The scattering length of the potential 1/sinh(r) in the s wave, bounded by its Born series

In the continuum in three dimensions, H = −∇² + g v(r) (ħ = 1, mass ½), with v(r) = 1/sinh(r). At zero energy and ℓ = 0 the radial function R approaches 1 − a/r. How tightly do N Born terms confine a at g = 4 and g = −0.51, and what changes with ℓ = 1?

Bounds are rounded outwards (lower ones down, upper ones up), as is the limit on the eigenvalues x, but coefficients in formulas go to the nearest. Percentages, except shares of μ, come from the printed numbers.

In the Born series a = m₀g − m₁g² + m₂g³ − …, each order inserts v and the zero-energy Green function 1/max(r, s) once more. Piecewise Taylor polynomials enclose these nested integrals in 1.7 s:

m₀ = ∫ r² v dr ≈ 4.207199
m₁ ≈ 5.804940, m₂ ≈ 8.862239, m₃ ≈ 13.75712, m₄ ≈ 21.42795, m₅ ≈ 33.40053, m₆ ≈ 52.07122

These are moments of a positive measure μ on the eigenvalues x of the Birman–Schwinger kernel K = √v (−∇²)⁻¹ √v, and a = ∫ g dμ/(1 + gx). Here Tr K ≈ 2.4674 and Tr K² ≈ 2.5964, which exceeds each x², so 0 < x < 1/0.62. For g > −0.62, Jensen's inequality for dμ shows that 4.20720g/(1 + 1.37976g) is below a for repulsion and above it for attraction. For x dμ it gives a ≤ 4.20720g − 5.80494g²/(1 + 1.52667g). For (1 − 0.62x)dμ, whose mean is (m₁ − 0.62m₂)/(m₀ − 0.62m₁) ≈ 0.510333, it gives a ≥ 0.889617g/(1 + 0.510333g) + 3.31758g/(1 + 50g/31). With m₀m₂ − m₁² ≈ 3.5879, m₀m₃ − m₁m₂ ≈ 6.4342 and m₁m₃ − m₂² ≈ 1.3200, the two-point Gauss rule sharpens the first formula to (4.20720g + 1.73989g²)/(1 + 1.79331g + 0.367904g²). Decimals are shown rounded, while these formulas, the Born sums and the bounds use unrounded ones. The tables use such rules for N moments, fixing nodes at the ends of the range as needed (Radau, Lobatto), and gaps are relative to a as found by direct integration.

At g = 4 the series diverges, its radius being below m₀/m₁ ≈ 0.7248:
N | Born sum | lower | upper | gap
1 | 16.83 | 2.25 | 16.9 | 453%
2 | −76.05 | 2.58 | 4.37 | 55%
3 | 491.1 | 2.95 | 3.76 | 25%
4 | −3031 | 3.176 | 3.56 | 12%
5 | 18910 | 3.189 | 3.256 | 2.1%
6 | −117900 | 3.2338 | 3.252 | 0.56%
7 | 735200 | 3.2342 | 3.23640 | 0.068%
Direct integration (uncertified) gives 3.23598, so the upper bound has 84% of the slack at N = 4.

At g = −0.51 the sector has no bound state, since 0.51 < 0.62:
N | Born sum | lower | upper | gap
1 | −2.146 | −12.10 | −2.14 | 106%
2 | −3.656 | −10.66 | −7.24 | 37%
3 | −4.831 | −10.15 | −8.96 | 13%
4 | −5.762 | −9.83 | −9.349 | 5.1%
5 | −6.501 | −9.442 | −9.3684 | 0.79%
6 | −7.089 | −9.3749 | −9.369674 | 0.056%
7 | −7.556 | −9.36985 | −9.3697057 | 0.0015%
Direct integration (uncertified) gives −9.3697068, so the four-term sum misses by 39% and the Gauss rule by 0.22%.

With ℓ = 1, R approaches r − a/r²:
m₀ = ∫ r⁴ v dr/3 ≈ 16.07238
m₁ ≈ 2.400091, m₂ ≈ 0.5879937, m₃ ≈ 0.1647387
Now Tr K ≈ 0.82247 and Tr K² ≈ 0.12470, so 0 < x < 1/2.8. For g > −2.8, 12.0775g/(1 + 0.0805923g) + 3.99486g/(1 + 5g/14) ≤ a ≤ 16.0724g − 2.40009g²/(1 + 0.244988g). At g = 4 that is 43.11 ≤ a ≤ 44.90, around the integrated 43.98, a gap of 4.1% instead of 25%. The Gauss rule (16.0724g + 2.98567g²)/(1 + 0.335094g + 0.0134556g²) gives a ≥ 43.84. Numerically, the largest x is 1/3.289 instead of 1/0.6414, and its share of μ 34% instead of 86%.